Deep tunnelling of SiD₃ in 3-silylthiophene

The SiD₃ group of 3-silylthiophene (SMILES [SiH3]c1ccsc1) turns about its Si–C bond. In cm⁻¹, on 2π-periodic functions,

H = −1.66 d²/dφ² + V, V = 166(1 − cos 3φ)/2 + (1 − cos 6φ)/2.

V was fitted to MP2/def2-TZVP energies along a relaxed scan, and F = 1.66 comes from the reduced moment of inertia; the rounded numbers define H.

The ground state, of energy E₀, has period 2π/3. The lowest level whose state gains a phase exp(2πi/3) over that angle lies higher by δ. Bound δ without subtracting two energies. All claims are about this model, not about experiment.

Bounds on E₀, δ and the integrals M and R are rounded outwards (lower ones down, upper ones up), but the tabulated q± and ψ± to the nearest. Ratios, percentages and bounds on δ come from the printed numbers.

Put θ = 3φ, let ψ be the ground state, and write M = ∫ψ² dθ and R = ∫ψ⁻² dθ over one period. Write the other state as fψ, with f(θ + 2π) = exp(2πi/3)f(θ). Then δ = min 14.94∫ψ²|f′|²/∫ψ²|f|². Over any period f changes by √3|f|, so by Cauchy–Schwarz 3|f|² ≤ R∫ψ²|f′|², and δ ≥ 44.82/(MR). Since 4·1 < 166, V rises all the way from θ = 0 to π, and ψ falls. Now try f = 1 + (exp(2πi/3) − 1)t, with t(θ) = R⁻¹∫₀^θ ψ⁻². It has |f|² = 1 − 3t(1 − t), and ψ²t ≤ θ/R up to π, so ∫ψ²|f|² ≥ M − 3π²/R and δ ≤ 44.82/(MR − 3π²).

A rough E₀ is enough. With c = cos θ, exp(1.55c) has local energy 48.10665 − 59.843c + 34.89335c² ≥ 22.4, which is Barta's lower bound. The state cos^6(θ/2) has ⟨c⟩ = 6/7 and energy 14.94·6²/44 + 166/14 + 13/(7·8) ≈ 12.22 + 11.86 + 0.23. So 22.4 ≤ E₀ ≤ 24.4.

Start at the barrier top with ψ = 1, ψ′ = 0, and follow ψ″ = qψ, q = (V − E₀)/14.94, into the well. By Sturm's comparison a larger q makes ψ larger. On 6 steps of 30°, use q₊ = (max V − 22.4)/14.94 or q₋ = (min V − 24.4)/14.94, with values of ψ± at each step's end:

θ | V | q₋ | q₊ | ψ₋ | ψ₊
180° to 150° | 166.0 to 155.1 | 8.750 | 9.612 | 2.46 | 2.63
150° to 120° | 155.1 to 125.3 | 6.750 | 8.884 | 9.77 | 12.3
120° to 90° | 125.3 to 84.0 | 3.989 | 6.884 | 31.5 | 51.7
90° to 60° | 84.0 to 42.3 | 1.195 | 4.123 | 72.7 | 170
60° to 30° | 42.3 to 11.4 | −0.8722 | 1.329 | 113 | 399
30° to 0° | 11.4 to 0.0 | −1.633 | −0.7383 | held | 636

The first entries are cosh(2.958π/6) and cosh(3.100π/6). ψ₋ is held constant from the step on which it would turn down, since the true ψ keeps rising. Integrating exactly, M ≤ 2∫ψ₊² ≤ 393000 and R ≤ 2∫ψ₋⁻² ≤ 0.681, which already proves δ ≥ 0.000167 cm⁻¹. The table refines the steps, and its starred rows use 24.163 ≤ E₀ ≤ 24.164, from 9 plane waves and a Schur complement.

steps | M | R | δ | upper/lower | time
6 | [26100, 393000] | [0.646, 0.681] | [0.000167, 0.00267] | 16 | 2 ms
20 | [71600, 179000] | [0.648, 0.659] | [0.000379, 0.000967] | 2.6 | 2 ms
100 | [97600, 134000] | [0.6496, 0.6555] | [0.000510, 0.000708] | 1.39 | 7 ms
500 | [103000, 126000] | [0.6500, 0.6550] | [0.000543, 0.000670] | 1.23 | 40 ms
2500 | [105000, 125000] | [0.6501, 0.6550] | [0.000547, 0.000657] | 1.20 | 200 ms
2500* | [107070, 107730] | [0.654293, 0.654337] | [0.0006358, 0.0006401] | 1.0068 | 200 ms
20000* | [107354, 107444] | [0.6543109, 0.6543184] | [0.00063752, 0.00063835] | 1.0013 | 1.4 s

At 2500 steps the rough E₀ accounts for 96% of ln(upper/lower). In the end E₀ is known to 0.001 cm⁻¹ and δ to 8.3×10⁻⁷, or 0.13% of itself; subtraction would need both levels to 9 digits (uncertified, it gives 0.00063783). Half a tunnelling period of the SiD₃ group in 3-silylthiophene is about 2.6×10⁻⁸ s. Mathieu's deep-well formula 89.64·√(2/π)·s^(3/4)·exp(−4√s), with s = 166/14.94 ≈ 11.1111 and the term 1(1 − cos 6φ)/2 ignored, gives 0.000705, or 1.11 times the lower bound.

Gaps and ratios use the printed bounds unless stated. Intermediate decimals and uncertified values are each rounded from full precision. The final bounds are the row with 20000 steps, and the worked staircase is the first row.